The best order of 9 unequal inverse-square repellers in a linear harmonic trap

9 classical particles move on the x axis: 5 of kind A (charge q = 1, trap energy 1.5x²), 2 of kind B (charge q = 2, trap energy x²) and 2 of kind C (charge q = 4, trap energy 1.5x²). A pair at distance r adds qq′/r². Find the order in the ground state, and enclose its energy E₀.

Bounds, including the cost of other orders, are rounded outwards (lower ones down, upper ones up), and the closest rival's energy down and its slack up. Percentages come from the printed bounds.

Clusters first. Write each trap energy as kx²/2. The k total 25, so Lagrange's identity bounds the trap energy below by Σ_pairs kk′r²/50, and each pair can be minimized alone.
pair | number | energy | best r | minimum
AA | 10 | (9/50)r² + 1/r² | 1.535 | 0.8485
AB | 10 | (3/25)r² + 2/r² | 2.021 | 0.9798
AC | 10 | (9/50)r² + 4/r² | 2.171 | 1.6971
BB | 1 | (2/25)r² + 4/r² | 2.659 | 1.1314
BC | 4 | (3/25)r² + 8/r² | 2.857 | 1.9596
CC | 1 | (9/50)r² + 16/r² | 3.071 | 3.3941
So E₀ ≥ 47.61. The sum of a triple's three such pair energies has the minimum (certified as below) AAA 3.118 (×10), AAB 3.229 (×20), AAC 4.835 (×20), BAB 3.347 (×5), BAC 4.966 (×20), CAC 7.200 (×5), BBC 6.113 (×2), CBC 8.764 (×2). Each pair lies in 7 triples, and dividing the total by 7 gives E₀ ≥ 53.46. The 126 clusters of 4, divided by 21, give 59.22. The 126 clusters of 5, divided by 35, give 64.88.

In a fixed order each pair energy is convex in x′ − x, so it lies above its tangent at trial positions, a constant force 2qq′/r³. The particles then decouple. With G the net force on one from the others, minimizing kx²/2 − Gx gives E ≥ E_trial − Σ (kx − G)²/(2k) for that whole order. Take CBAAAAABC at −3.194, −1.907, −1.127, −0.552, 0, 0.552, 1.127, 1.907, 3.194. For each later particle, a row gives the distance, the pair energy and the force on that particle.
C₁ | 1.287, 4.829842, 7.5056 | 2.067, 0.936222, 0.9059 | 2.642, 0.573052, 0.4338 | 3.194, 0.392094, 0.2455 | 3.746, 0.285052, 0.1522 | 4.321, 0.214236, 0.0992 | 5.101, 0.307453, 0.1205 | 6.388, 0.392094, 0.1228
B₂ | 0.78, 3.287311, 8.429 | 1.355, 1.08931, 1.6078 | 1.907, 0.549957, 0.5768 | 2.459, 0.33076, 0.269 | 3.034, 0.21727, 0.1432 | 3.814, 0.274978, 0.1442 | 5.101, 0.307453, 0.1205
A₃ | 0.575, 3.024575, 10.5203 | 1.127, 0.787322, 1.3972 | 1.679, 0.354731, 0.4225 | 2.254, 0.19683, 0.1746 | 3.034, 0.21727, 0.1432 | 4.321, 0.214236, 0.0992
A₄ | 0.552, 3.281874, 11.8908 | 1.104, 0.820468, 1.4864 | 1.679, 0.354731, 0.4225 | 2.459, 0.33076, 0.269 | 3.746, 0.285052, 0.1522
A₅ | 0.552, 3.281874, 11.8908 | 1.127, 0.787322, 1.3972 | 1.907, 0.549957, 0.5768 | 3.194, 0.392094, 0.2455
A₆ | 0.575, 3.024575, 10.5203 | 1.355, 1.08931, 1.6078 | 2.642, 0.573052, 0.4338
A₇ | 0.78, 3.287311, 8.429 | 2.067, 0.936222, 0.9059
B₈ | 1.287, 4.829842, 7.5056
particle | G | kx | slack
C₁ | −9.5855 | −9.582 | 2.0×10⁻⁶
B₂ | −3.7849 | −3.814 | 0.00021
A₃ | −3.4221 | −3.381 | 0.00028
A₄ | −1.659 | −1.656 | 1.5×10⁻⁶
A₅ | 0 | 0 | 0
A₆ | 1.659 | 1.656 | 1.5×10⁻⁶
A₇ | 3.4221 | 3.381 | 0.00028
B₈ | 3.7849 | 3.814 | 0.00021
C₉ | 9.5855 | 9.582 | 2.0×10⁻⁶
The rows' pair energies sum to 7.930045 + 6.057039 + 4.794964 + 5.072885 + 5.011247 + 4.686937 + 4.223533 + 4.829842, and the trap adds 42.602705. The minimum for CBAAAAABC is therefore in [85.2082, 85.2092].

trial for CBAAAAABC | lower | upper | gap/E₀
equal spacing 0.8 from −3.2, matched to the equilibrium | −495 | 102 | 701%
equilibrium rounded to 0.1 | 46 | 86 | 47%
equilibrium rounded to 0.01 | 85.10 | 85.22 | 0.14%
equilibrium rounded to 0.001 | 85.20820 | 85.20920 | 0.0012%
Measured from the final upper bound, the cluster bounds leave 44%, 37%, 31% and 24%.

The closest rival, BCAAAAABC, taken at −3.49, −2.12, −1.141, −0.557, −0.002, 0.551, 1.128, 1.908, 3.196, has the unbalanced forces −0.009, 0.008, 0.039, −0.04, −0.036, 0.093, −0.057, 0.004, −0.002, so it can't go below its energy less its slack, 85.321 − 0.003 = 85.318. Certifying all 384 orders (up to reflection) at their equilibria, in interval arithmetic, took 0.9 s. The table has the lowest 14 and the highest two.
rank | order | spacings | E, at least
1 | CBAAAAABC | 1.29, 0.78, 0.58, 0.55, 0.55, 0.58, 0.78, 1.29 | 85.20916
2 | BCAAAAABC | 1.37, 0.98, 0.58, 0.56, 0.55, 0.58, 0.78, 1.29 | 85.321
3 | BCAAAAACB | 1.37, 0.98, 0.58, 0.56, 0.56, 0.58, 0.98, 1.37 | 85.442
4 | BBAAAAACC | 1.13, 0.82, 0.59, 0.56, 0.55, 0.57, 0.94, 1.54 | 86.31
5 | CABAAAABC | 1.13, 0.73, 0.70, 0.55, 0.55, 0.57, 0.78, 1.28 | 87.42
6 | CAAAAABBC | 1.14, 0.61, 0.57, 0.55, 0.55, 0.71, 0.92, 1.27 | 87.49
7 | BCAAAABAC | 1.37, 0.98, 0.58, 0.55, 0.55, 0.70, 0.73, 1.13 | 87.54
8 | BBCAAAAAC | 1.11, 1.17, 0.90, 0.56, 0.55, 0.57, 0.62, 1.14 | 87.70
9 | BCBAAAAAC | 1.34, 1.13, 0.72, 0.56, 0.55, 0.57, 0.62, 1.14 | 87.78
10 | CAABAAABC | 1.13, 0.61, 0.68, 0.67, 0.55, 0.57, 0.78, 1.28 | 88.66
11 | CAAAABABC | 1.13, 0.61, 0.56, 0.55, 0.67, 0.69, 0.78, 1.27 | 88.66
12 | BCAAABAAC | 1.36, 0.97, 0.58, 0.55, 0.67, 0.68, 0.61, 1.13 | 88.79
13 | BCABAAAAC | 1.35, 0.98, 0.70, 0.68, 0.55, 0.56, 0.61, 1.13 | 88.85
14 | BBAAAACAC | 1.13, 0.82, 0.59, 0.56, 0.56, 0.86, 0.92, 1.16 | 89.00
383 | AAACCBBAA | 0.66, 0.58, 0.80, 1.17, 0.97, 0.81, 0.67, 0.65 | 120.92
384 | AAABCCBAA | 0.66, 0.57, 0.65, 0.96, 1.18, 0.99, 0.68, 0.65 | 121.32
The first equilibrium's energy is at most 85.20917. So 85.20916 ≤ E₀ ≤ 85.20917, and the ground state is CBAAAAABC. Any inequivalent order costs at least 0.11 more, about 0.13% of E₀.